A ground-state mean from energy bounds: a compass model in a field on an infinite strip of fused hexagons

Each site has a spin ½ with Pauli matrices X, Y, Z, and a string is a product of these. H is the sum of h over all shifts of the site numbers by multiples of 4. Its ground-state energy is e₀ for each copy of h. Enclose ⟨O⟩ in any ground state that those shifts leave unchanged, for
  (a) h = −4X₁X₂ − 4Y₁Y₃ − 4Y₂Y₄ − 4Z₃Z₅ − 4Z₄Z₆ − Y₁ − Y₂ − Y₃ − Y₄
    O = Y₁ + Y₂ + Y₃ + Y₄
  (b) h = −4Y₁Y₂ − 4X₁X₃ − 4Z₂Z₄ − 4Z₃Z₅ − 4X₄X₆ − X₁ − X₂ − X₃ − X₄
    O = X₁X₃ + X₄X₆

Bounds are rounded outwards (lower ones down, upper ones up). Percentages come from the rounded numbers as printed.

(a) For an upper bound, start from the uniform mixture with Y₁ = Y₂ = Y₃ = Y₂Y₄ = 1, repeated every four sites. With c = cos θ and s = sin θ, U = exp(iθG/2) has U†PU = cP + i·sPG if P anticommutes with G. Apply U, with all its repeats, in turn for
  G = X₃Z₅, c₁ = 12/13, s₁ = −5/13
  G = Z₄X₆, c₂ = 12/13, s₂ = −5/13
  G = X₁Z₂, c₃ = 12/13, s₃ = 5/13
Only products of the fixed strings have nonzero means in the starting state, so ⟨X₁X₂⟩ = c₂s₃ = 60/169, ⟨Y₁Y₃⟩ = c₁²c₃ = 1728/2197, ⟨Y₂Y₄⟩ = c₂²c₃ = 1728/2197, ⟨Z₃Z₅⟩ = −s₁c₃ = 60/169, ⟨Z₄Z₆⟩ = −s₂ = 5/13, ⟨Y₁⟩ = c₁c₃ = 144/169, ⟨Y₂⟩ = c₂c₃ = 144/169, ⟨Y₃⟩ = c₁ = 12/13, ⟨Y₄⟩ = c₂ = 12/13. This gives ⟨h⟩ = −4·(60/169) − 4·(1728/2197) − 4·(1728/2197) − 4·(60/169) − 4·(5/13) − 144/169 − 144/169 − 12/13 − 12/13 ≤ −14.2212.

From here on, consider only states that H's shifts leave unchanged, so that a string and its shifts have the same mean. If K = h + λO has ⟨K⟩ ≥ L in every such state, then in a ground state λ⟨O⟩ is at least L minus the trial energy.

For λ = 1, K = −4X₁X₂ − 4Y₁Y₃ − 4Y₂Y₄ − 4Z₃Z₅ − 4Z₄Z₆. On any set of mutually anticommuting strings P, Σ⟨P⟩² ≤ 1, because the operator Σ⟨P⟩P has the mean Σ⟨P⟩² and squares to that same number. These inequalities can be added with weights. The weighted sets
  1 × {Z₃Z₅, X₅X₆, Y₅Y₇}
  1 × {Z₄Z₆, X₅X₆, Y₆Y₈}
add up to 2⟨X₁X₂⟩² + ⟨Y₁Y₃⟩² + ⟨Y₂Y₄⟩² + ⟨Z₃Z₅⟩² + ⟨Z₄Z₆⟩² ≤ 2. By Cauchy–Schwarz, with each squared coupling divided by its coefficient in that sum,
  ⟨K⟩² ≤ 2·(16/2 + 16 + 16 + 16 + 16) = 144,
so ⟨O⟩ ≥ (−√144 + 14.2212) ≥ 2.221.

For λ = −4, K = −4X₁X₂ − 4Y₁Y₃ − 4Y₂Y₄ − 4Z₃Z₅ − 4Z₄Z₆ − 5Y₁ − 5Y₂ − 5Y₃ − 5Y₄. The weighted sets
  4 × {Z₃Z₅, Y₃}
  4 × {Z₃Z₅, X₅X₆, Y₅}
  4 × {Z₄Z₆, Y₄}
  4 × {Z₄Z₆, X₅X₆, Y₆}
  3 × {Z₃Z₅, X₅X₆, Y₅Y₇}
  3 × {Z₄Z₆, X₅X₆, Y₆Y₈}
add up to 14⟨X₁X₂⟩² + 3⟨Y₁Y₃⟩² + 3⟨Y₂Y₄⟩² + 11⟨Z₃Z₅⟩² + 11⟨Z₄Z₆⟩² + 4⟨Y₁⟩² + 4⟨Y₂⟩² + 4⟨Y₃⟩² + 4⟨Y₄⟩² ≤ 22. By Cauchy–Schwarz,
  ⟨K⟩² ≤ 22·(16/14 + 16/3 + 16/3 + 16/11 + 16/11 + 25/4 + 25/4 + 25/4 + 25/4) = 18350/21,
so ⟨O⟩ ≤ (√(18350/21) − 14.2212)/4 ≤ 3.835.

Hence 2.221 ≤ ⟨O⟩ ≤ 3.835, which is 20% of [−4, 4]. Numerically (uncertified, on a ring of 12 sites) ⟨O⟩ ≈ 3.499.

(b) For an upper bound, start from the state with X₁ = X₂ = X₃ = X₄ = 1, repeated every four sites. Apply U, with all its repeats, in turn for
  G = Y₃Z₅, c₁ = 12/13, s₁ = 5/13
  G = Z₂Y₄, c₂ = 12/13, s₂ = 5/13
  G = Z₁Y₂, c₃ = 12/13, s₃ = −5/13
Then ⟨Y₁Y₂⟩ = −c₁s₃ = 60/169, ⟨X₁X₃⟩ = c₁²c₃ = 1728/2197, ⟨Z₂Z₄⟩ = s₂c₃ = 60/169, ⟨Z₃Z₅⟩ = s₁ = 5/13, ⟨X₄X₆⟩ = c₂²c₃ = 1728/2197, ⟨X₁⟩ = c₁c₃ = 144/169, ⟨X₂⟩ = c₂c₃ = 144/169, ⟨X₃⟩ = c₁ = 12/13, ⟨X₄⟩ = c₂ = 12/13. This gives ⟨h⟩ = −4·(60/169) − 4·(1728/2197) − 4·(60/169) − 4·(5/13) − 4·(1728/2197) − 144/169 − 144/169 − 12/13 − 12/13 ≤ −14.2212.

For λ = 3, K = −4Y₁Y₂ − X₁X₃ − 4Z₂Z₄ − 4Z₃Z₅ − X₄X₆ − X₁ − X₂ − X₃ − X₄. The weighted sets
  3 × {Y₁Y₂, Z₂Z₄, X₂}
  2 × {Z₂Z₄, X₄}
  2 × {Z₃Z₅, X₃}
  3 × {Z₃Z₅, Y₅Y₆, X₅}
  3 × {Z₃Z₅, Y₅Y₆, X₅X₇}
  3 × {X₄X₆, Y₅Y₆, Z₆Z₈}
add up to 12⟨Y₁Y₂⟩² + 3⟨X₁X₃⟩² + 8⟨Z₂Z₄⟩² + 8⟨Z₃Z₅⟩² + 3⟨X₄X₆⟩² + 3⟨X₁⟩² + 3⟨X₂⟩² + 2⟨X₃⟩² + 2⟨X₄⟩² ≤ 16. By Cauchy–Schwarz,
  ⟨K⟩² ≤ 16·(16/12 + 1/3 + 16/8 + 16/8 + 1/3 + 1/3 + 1/3 + 1/2 + 1/2) = 368/3,
so ⟨O⟩ ≥ (−√(368/3) + 14.2212)/3 ≥ 1.048.

For λ = −4, K = −4Y₁Y₂ − 8X₁X₃ − 4Z₂Z₄ − 4Z₃Z₅ − 8X₄X₆ − X₁ − X₂ − X₃ − X₄. The weighted sets
  1 × {Y₁Y₂, Z₂Z₄, X₂}
  1 × {Z₂Z₄, X₄}
  1 × {Z₃Z₅, X₃}
  1 × {Z₃Z₅, Y₅Y₆, X₅}
  8 × {Z₃Z₅, Y₅Y₆, X₅X₇}
  8 × {X₄X₆, Y₅Y₆, Z₆Z₈}
add up to 18⟨Y₁Y₂⟩² + 8⟨X₁X₃⟩² + 10⟨Z₂Z₄⟩² + 10⟨Z₃Z₅⟩² + 8⟨X₄X₆⟩² + ⟨X₁⟩² + ⟨X₂⟩² + ⟨X₃⟩² + ⟨X₄⟩² ≤ 20. By Cauchy–Schwarz,
  ⟨K⟩² ≤ 20·(16/18 + 64/8 + 16/10 + 16/10 + 64/8 + 1 + 1 + 1 + 1) = 4336/9,
so ⟨O⟩ ≤ (√(4336/9) − 14.2212)/4 ≤ 1.933.

Hence 1.048 ≤ ⟨O⟩ ≤ 1.933, which is 22% of [−2, 2]. Numerically ⟨O⟩ ≈ 1.574.